Closing an energy window from both sides: 8 electrons in 6 orbitals of the triplet C=CC([N])=O

The triplet C₃H₃NO (SMILES C=CC([N])=O, with its heavy atoms numbered from the left). Bond lengths in Å: C3–N 1.27; C3–O 1.23. We keep 8 electrons in 6 atom-centred combinations of ROHF/6-31G* orbitals of the triplet, and freeze the other 28. They are 1 = sp(O), 2 = sp(N), 3 = p(C3), 4 = p(O), 5 = p(N), 6 = p′(N).

H = Σ h_pq E_pq + ½ Σ (pq|rs)(E_pq E_rs − δ_qr E_ps), where E_pq = a_p†a_q + b_p†b_q, and a and b annihilate up and down electrons. Our bounds are for this finite model, defined by these rounded integrals, with h_pq = h_qp, (pq|rs) = (qp|rs) = (rs|pq) and all others zero. Repulsion integrals under 2 were replaced by their mean field. All energies are in millihartree.
h11 = −3654, h22 = −3471, h33 = −2701, h44 = −3306, h55 = −3277, h66 = −3249, h12 = −4, h15 = −1, h16 = 40, h23 = 3, h24 = −1, h25 = 1, h26 = −22, h34 = −126, h35 = −116, h36 = 15, h45 = −16, h46 = 1, h56 = 4
(11|11) = 881, (11|22) = 185, (11|33) = 322, (11|44) = 736, (11|55) = 206, (11|66) = 217, (22|22) = 765, (22|33) = 303, (22|44) = 203, (22|55) = 650, (22|66) = 624, (33|33) = 647, (33|44) = 376, (33|55) = 359, (33|66) = 352, (44|44) = 797, (44|55) = 229, (44|66) = 240, (55|55) = 719, (55|66) = 621, (66|66) = 664
(13|13) = 3, (14|14) = 112, (23|23) = 3, (25|25) = 98, (26|26) = 92, (34|34) = 7, (35|35) = 6, (56|56) = 34
(11|16) = 10, (11|26) = 7, (11|34) = −18, (11|35) = −8, (11|45) = 10, (22|12) = −2, (22|16) = −4, (22|34) = −6, (22|35) = −14, (22|36) = −2, (22|45) = 8, (33|12) = 3, (33|16) = −5, (33|26) = −2, (33|34) = −7, (33|35) = −8, (33|36) = −2, (33|45) = −2, (44|26) = 7, (44|34) = −8, (44|35) = −10, (44|45) = 9, (55|16) = −6, (55|25) = −2, (55|34) = −8, (55|35) = −5, (55|36) = −3, (55|45) = 8, (55|56) = −2, (66|16) = −6, (66|34) = −7, (66|35) = −5, (66|36) = −3, (66|45) = 7, (66|56) = −2
(13|14) = −11, (13|23) = 2, (14|15) = 3, (14|25) = 2, (14|46) = −6, (23|25) = −9, (24|25) = 2

We want a narrow window on the energy E of the lowest triplet. Is the lower bound or the trial state more at fault? The variational 2-RDM (two-electron reduced density matrix) lower bound, or bootstrap, is a semidefinite program. Its unknowns are the one- and two-body moments (expectation values), and it minimizes ⟨H⟩ under conditions that the true state meets. The moments that it finds, the minimizer, need not be those of any state. They can be taken real, and averaged over spin rotations. For an open shell, averaging over rotations makes the program smaller but the bound weaker. We start with the sum rules ⟨N⟩ = 8, ⟨E_pq N⟩ = 8⟨E_pq⟩ and ⟨S²⟩ = 2, and with ⟨O†O⟩ ≥ 0 for every O that removes two electrons (the P condition), adds two (Q) or moves one (G). At each step we try further conditions, going on to larger ones, up to a limit, if none gains much. We shortlist them by their results, and from that list keep the cheapest that gains at least nine tenths as much as the best. We then try some larger trial states, and take the smallest that would gain more than that condition did. As if full CI were out of reach, we allow at most 89 coefficients.

For orbital 1, say, n1 = E11, m1 = 2 − n1, q1 = n1 − 1, S1 is its spin, and s1 projects on single occupation. A configuration lists the number of electrons in each orbital. The upper bound comes from a cheap configuration-interaction (CI) trial state, here CI with a fixed number of electrons in each group of orbitals (3 in {1,6}, 3 in {2,5}, 2 in {3,4}), at −16306.050. Its main configurations, with their weights rounded down, are 221111 61.8%, 220211 32.4%, 222011 5.5%, 120212 0.09%, 121112 0.06%. We pair the orbitals whose charges are most anticorrelated in the minimizer, and later add configurations in order of their gains in perturbation theory. Numbers are computed in floating point unless they are called proved. Proved bounds are rounded outwards. Unproved energies and gains can be off by 1 in their last digit, as we round them so that they add up. Working uses the printed numbers, an expectation value given without working uses the unrounded moments, and a 0 may be a small number rounded.

Step 1. P, Q and G give −16384.791, which leaves a gap of 78.741. We show a few of the moments, rounded, in units of 10⁻⁴. We mostly pick ones that differ a lot from the trial state's, or that a test below depends on.
moment | meaning | trial state | minimizer
s6 | p′(N) singly occupied | 9984 | 9958
q3q5 | excess electrons in p(C3) times excess electrons in p(N) | 0 | −1011
S3·S5 | spin correlation of p(C3) and p(N) | 100 | −2076
S4·S5 | spin correlation of p(O) and p(N) | −102 | 1212
S4·S6 | spin correlation of p(O) and p′(N) | −47 | 1050
E53 | an electron from p(C3) to p(N) | 0 | 4941
E52² | a pair from sp(N) to p(N) | 0 | −351
Against the trial state, the minimizer changes the terms of H that move no electrons by +43.91. Among the others, it saves most on moving an electron from p(C3) to p(N) (−171.16).

Erdahl's T1 condition is ⟨O†O + OO†⟩ ≥ 0 for any sum O of products of three annihilators. The three-body terms cancel. T2 is like T1, but for products of a creator followed by two annihilators. The negative eigenvalues of the whole T1 matrix, over spin orbitals, add up to −1332 in those units, with most weight on products of the orbitals 345 (26%), 346 (22%), 356 (10%) and 355 (7%). Those of T2 add up to −5572, led by 3†34 (7%), 3†35 (6%), 6†34 (6%) and 4†34 (4%).

To find the numbered tests, we scan thousands of simple inequalities at the minimizer, and pick a few that it breaks, favouring short ones with a large estimated gain.

(1) An odd number of electrons in p(C3), p(O) and p(N) leaves a net spin. With Y = q3 + q4 + q5 and T = S3 + S4 + S5, Y + 2Tz is odd, so its square is at least 1, and averaging over rotations gives 3Y² + 4T² ≥ 3.
⟨Y²⟩ = ⟨3 − s3 − s4 − s5 + 2 q3q4 + 2 q3q5 + 2 q4q5⟩ = 30000 − 6256 − 6780 − 8467 + 2(−2717) + 2(−1011) + 2(−485) = 71
⟨T²⟩ = ⟨¾ s3 + ¾ s4 + ¾ s5 + 2 S3·S4 + 2 S3·S5 + 2 S4·S5⟩ = ¾(6256) + ¾(6780) + ¾(8467) + 2(−3689) + 2(−2076) + 2(1212) ≈ 7021
⟨3Y² + 4T² − 3⟩ = 3(71) + 4(7021) − 30000 = −1703, which is impossible. The trial state gives 0.7.

(2) While p′(N) holds one electron, the other orbitals have spin ½ or 3/2, to make 1 in all. Then S6·S = ½(S² + S6² − (S − S6)²) is 1 or −½. So S6·S ≤ s6.
⟨S6·S⟩ = ⟨¾ s6 + S1·S6 + S2·S6 + S3·S6 + S4·S6 + S5·S6⟩ = ¾(9958) + (−3) + 4 + (−246) + 1050 + 1928 = 10201.5
⟨s6 − S6·S⟩ = 9958 − 10201.5 = −243.5, which is impossible. The trial state gives 0.1.

T2′ extends T2 by letting each of its two squares add its own single annihilators, on any of the same orbitals, to O. Braces limit O to some orbitals. Three sets in braces give the orbitals for each of O's three factors. Doublet or quartet limits O to that spin. We can ask that a few orbitals have a positive reduced density matrix, with only the electron numbers and spins that the other orbitals can complete. Its higher moments are new unknowns, shared with any other condition on those orbitals.
A condition's cost is its number of Lagrange multipliers: one for an equation or inequality, and r(r + 1)/2 for each spin block with r rows, which makes 2034 for P, Q and G. Its least eigenvalue is that of its matrix at the current minimizer, in the moments' units, with a row for each distinct product of operators. Its gain is the rise in the bound when we add it and solve again. A density matrix has a row for each allowed state. Higher moments are chosen to make the least eigenvalue as large as possible, even where kept conditions share them.
To search for good orbitals for a type of condition, we estimate the gains of many choices, solve with up to three of the most promising, and list the best. Other candidates may just take the orbitals of a numbered test. In all we solve with 10 conditions, and list 7.
condition | cost | least eigenvalue | gain
(2) alone | 1 | – | 1.271
(2) for every choice of orbitals | 6 | – | 1.425
(1) for every choice of orbitals | 20 | – | 0.865
density matrix of {3,4,5} | 77 | −13 | 2.443
T2′ on {2,3} | 81 | −4.6 | 0.038
quartet T2 on {3,4,5}†{2,4,5}{3,4,5} | 171 | −174 | 1.669
T2 on {3,5,6}†{3,4}{4,5} | 276 | −169 | 1.706
We keep the density matrix of {3,4,5}, and the gap falls to 76.298.

We can also lower the upper bound. The trial state has 20 coefficients, one for each spin-adapted configuration, and we try some with more.
trial state | coefficients | fall in energy
the same CI with 221201, 222101 and 220121 added | 23 | 67.365
the same CI with 221201, 222101, 220121, 022211, 221021, 121202, 201221 and 221210 added | 28 | 72.836
CI with at most two singly occupied orbitals | 60 | −199.900
We move to the same CI with 221201, 222101 and 220121 added, at −16373.415, and the gap falls to 8.933.

Step 2.
moment | meaning | trial state | minimizer
S3·S5 | spin correlation of p(C3) and p(N) | −1676 | −1977
S3·S6 | spin correlation of p(C3) and p′(N) | −420 | −580
S4·S6 | spin correlation of p(O) and p′(N) | 884 | 1115
E53 | an electron from p(C3) to p(N) | 4396 | 4933
E52² | a pair from sp(N) to p(N) | 0 | −328

The negative eigenvalues of T1 add up to −276, led by 346 (16%), 356 (14%), 345 (14%) and 355 (8%). Those of T2 add up to −1596, led by 6†35 (4%), 6†34 (4%), 4†46 (3%) and 5†36 (3%).

We solve with 23 conditions, and list 9. From a long list like this one we also drop some at random, but never the best of all.
condition | cost | least eigenvalue | gain
T2 on {3,5,6}†{3,4}{4,5} | 276 | −32 | 0.288
quartet T2 on {2,3,4,5,6}†{2,4,5}{3,4,5} | 465 | −11 | 0.137
T2′ on {2,5,6} | 606 | −4.5 | 0.231
density matrices of {2,3,5,6} and {3,4,5,6} | 852 | −3.1 | 1.927
T1 on {2,3,4,5,6} | 875 | −29 | 0.548
T2 on {2,3,4,5,6}†{6}{1,3,4,5,6} | 1245 | −66 | 0.698
T2 on {1,2,5,6}†{2,3,4}{2,3,5} | 1896 | −36 | 0.742
T2′ on {3,4,5,6}†{3,4,6}{3,4,5,6} | 2646 | −84 | 0.986
all of T1 | 2695 | −31 | 0.803
We keep the density matrices of {2,3,5,6} and {3,4,5,6}, and the gap falls to 7.006.

trial state | coefficients | fall in energy
the same CI with 221021, 022211 and 202121 added | 26 | 5.555
the same CI with 221021, 022211, 202121, 201221, 121202, 122102, 120122 and 220112 added | 31 | 6.520
We move to the same CI with 221021, 022211 and 202121 added, at −16378.970, and the gap falls to 1.451.

Step 3.
moment | meaning | trial state | minimizer
m1 | holes in sp(O) | 18 | 32
m2 | holes in sp(N) | 10 | 24
s6 | p′(N) singly occupied | 9990 | 9977
E53 | an electron from p(C3) to p(N) | 4797 | 4825
E52² | a pair from sp(N) to p(N) | −108 | −212
Against the trial state, the minimizer changes the terms of H that move no electrons by +2.20. Among the others, it saves most on moving a pair from sp(N) to p(N) (−1.02), then an electron from p(C3) to p(N) (−1.00), then an electron from sp(O) to p′(N) (−0.93).

The negative eigenvalues of T1 add up to −28, led by 466 (24%), 166 (10%), 566 (10%) and 233 (10%). Those of T2 add up to −174, led by 2†26 (5%), 3†66 (5%), 1†24 (4%) and 2†66 (4%).

Three-positivity is ⟨O†O⟩ ≥ 0 for every O with terms of degree one and three, with the three-body moments as new unknowns.
We solve with 13 conditions, and list 9.
condition | cost | least eigenvalue | gain
density matrix of {1,3,4,6} | 426 | −0.28 | 0.159
three-positivity on {1,4,6} | 1094 | −1.5 | 0.030
T2′ on {3,4,5,6}†{3,4,6}{3,4,5,6} | 2646 | 0.54 | 0.000
all of T1 | 2695 | −4.9 | 0.042
T2 on {1,3,6}†{1,3,4,5,6}{1,3,4,5,6} | 3315 | −4.1 | 0.060
quartet T2 | 4095 | −1.0 | 0.024
T2 on {1,3,4,6}†{4,5,6}{1,2,3,4,5,6} | 7062 | −4.7 | 0.078
T2 on {1,3,4,5,6}†{1,2,4,6}{2,4,5,6} | 7945 | −4.7 | 0.077
T2′ on {1,4,5,6}†{1,2,3,4,5,6}{1,2,3,4,5,6} | 14076 | −8.2 | 0.169
The last addition has cut the gain of T2′ on {3,4,5,6}†{3,4,6}{3,4,5,6} from 0.986 to 0.000. We keep the density matrix of {1,3,4,6}, and the gap falls to 1.292.

trial state | coefficients | fall in energy
the same CI with 201221, 121202 and 021221 added | 29 | 0.853
the same CI with 201221, 121202, 021221, 122102, 120122, 220112, 210212 and 221210 added | 34 | 1.066
We move to the same CI with 201221, 121202 and 021221 added, at −16379.823, and the gap falls to 0.439.

We stop here, as the conditions' gains have become small next to their total so far.

These three additions cost 1355. Leaving out each addition in turn would lose 0.000, 1.547 and 0.159. So the density matrix of {3,4,5} could now be dropped. For comparison, with the last trial state, P, Q and G would leave 2.060 with all of T1 at a cost of 2695, or 0.397 with all of T2′ at a cost of 30201.

For the member of the multiplet with Sz = S, which S₊ annihilates, instead of the average over rotations, P, Q and G alone would cost 5772 and leave an energy gap of 0.351.

For the conditions that we kept, the Lagrange multipliers write H as a constant plus terms with nonnegative expectation values (a sum-of-squares certificate, too long to print). Rounding them and the trial state, checking in exact arithmetic and rounding the result outwards proves −16380.262 ≤ E ≤ −16379.823.
Evaluating the certificate in the trial state shows where the remaining gap is, rounded so as to add up: 0.049 in Q, 0.100 in G, 0.010 in the density matrix of {3,4,5}, 0.131 in the density matrices of {2,3,5,6} and {3,4,5,6} and 0.149 in the density matrix of {1,3,4,6}. The other condition has under 0.001. Full CI, which is affordable here, gives −16380.153, so 0.330 of the gap is the trial state's own error.